A ring of 18 squares around 2/5 of a flux quantum

· A B · · ·
C D E F G H
I ○ ○ ○ ○ J
K ○ L M N O
P Q R · · ·

A flux f = 2/5 threads the hole ○, and the lettered unit squares are field-free, with Neumann walls. Bound the lowest eigenvalue λ₁ of the continuum magnetic Laplacian.

Bounds, including those on the difference between two levels, are rounded outwards (lower ones down, upper ones up). Gaps and that difference come from the printed bounds.

For an upper bound, let ψ have constant modulus, and let its phase change only across the strips from the hole to the outside: F, G, I, J, K, M, N and Q of length 1; AD, BE and LR of length 2; LMNO of length 4. They cross at right angles in L, M and N, and add like resistors, to Σ1/length = 39/4, so λ₁ ≤ (4π/5)²/(18×39/4) ≤ 0.0360.

From below, split ψ into its means on the squares and a remainder, which costs at least π². That gives 1/λ₁ ≤ 1/a + 1/π², where a is the lowest level of the squares' graph Laplacian, with the phase 4π/5 on PQ. Less 0.0218, that matrix has these Gaussian pivots:

square | neighbours | diagonal | pivot
A | B D | 1.9782 | 1.978
B | A E | 1.9782 | 1.473
C | D I | 1.9782 | 1.978
D | A C E | 2.9782 | 1.794
E | B D F | 2.9782 | 1.293
F | E G | 1.9782 | 1.205
G | F H | 1.9782 | 1.148
H | G J | 1.9782 | 1.107
I | C K | 1.9782 | 1.056
J | H O | 1.9782 | 1.041
K | I P | 1.9782 | 1.000
L | M R | 1.9782 | 1.978
M | L N | 1.9782 | 1.473
N | M O | 1.9782 | 1.299
O | J N | 1.9782 | 0.217
P | K Q | 1.9782 | 0.839
Q | P R | 1.9782 | 0.787
R | L Q | 1.9782 | 0.00027

All 18 are positive, so a > 0.0218 and λ₁ ≥ 0.0217. On Crouzeix–Raviart triangles of diameter h:

h | edges | Liu's bound | linear Ritz | gap/Ritz | time
1 | 125 | 0.0243 | 0.0299 | 19% | 20 ms
1/2 | 466 | 0.0256 | 0.0280 | 8.6% | 30 ms
1/4 | 1796 | 0.02628 | 0.02717 | 3.3% | 60 ms
1/8 | 7048 | 0.02653 | 0.02689 | 1.3% | 0.3 s

Given Liu's bound on a higher level, Lehmann–Goerisch with quartic elements encloses two.

f | graph bound | given | λ₁ | λ₂ | strips' bound
1/12 | 0.000965 | λ₃ ≥ 0.201 | 0.001176 to 0.001177 | 0.1358 to 0.1359 | π²/6318 ≤ 0.00157
1/6 | 0.00385 | λ₃ ≥ 0.227 | 0.004700 to 0.004701 | 0.1150 to 0.1151 | 2π²/3159 ≤ 0.00625
1/4 | 0.00864 | λ₃ ≥ 0.255 | 0.01055 to 0.01056 | 0.09431 to 0.09432 | π²/702 ≤ 0.0141
1/3 | 0.0152 | λ₃ ≥ 0.284 | 0.01868 to 0.01869 | 0.07522 to 0.07523 | 8π²/3159 ≤ 0.0250
2/5 | 0.0217 | λ₃ ≥ 0.304 | 0.02670 to 0.02671 | 0.06152 to 0.06153 | 32π²/8775 ≤ 0.0360
5/12 | 0.0234 | λ₃ ≥ 0.308 | 0.02888 to 0.02889 | 0.05836 to 0.05837 | 25π²/6318 ≤ 0.0391
1/2 | 0.0302 | λ₃ ≥ 0.319 | 0.03782 to 0.03783 | 0.04718 to 0.04720 | 2π²/351 ≤ 0.0563

At f = 1/2 they avoid crossing by 0.00935 to 0.00938, and the lower quartic state has these probabilities, in percent and uncertified:

   · 11.0 10.9    ·    ·    ·
 9.8 10.5 10.3  8.8  6.5  4.8
 8.2    ○    ○    ○    ○  3.0
 6.0    ○  0.4 <0.1  0.5  1.5
 4.2  2.5  1.1    ·    ·    ·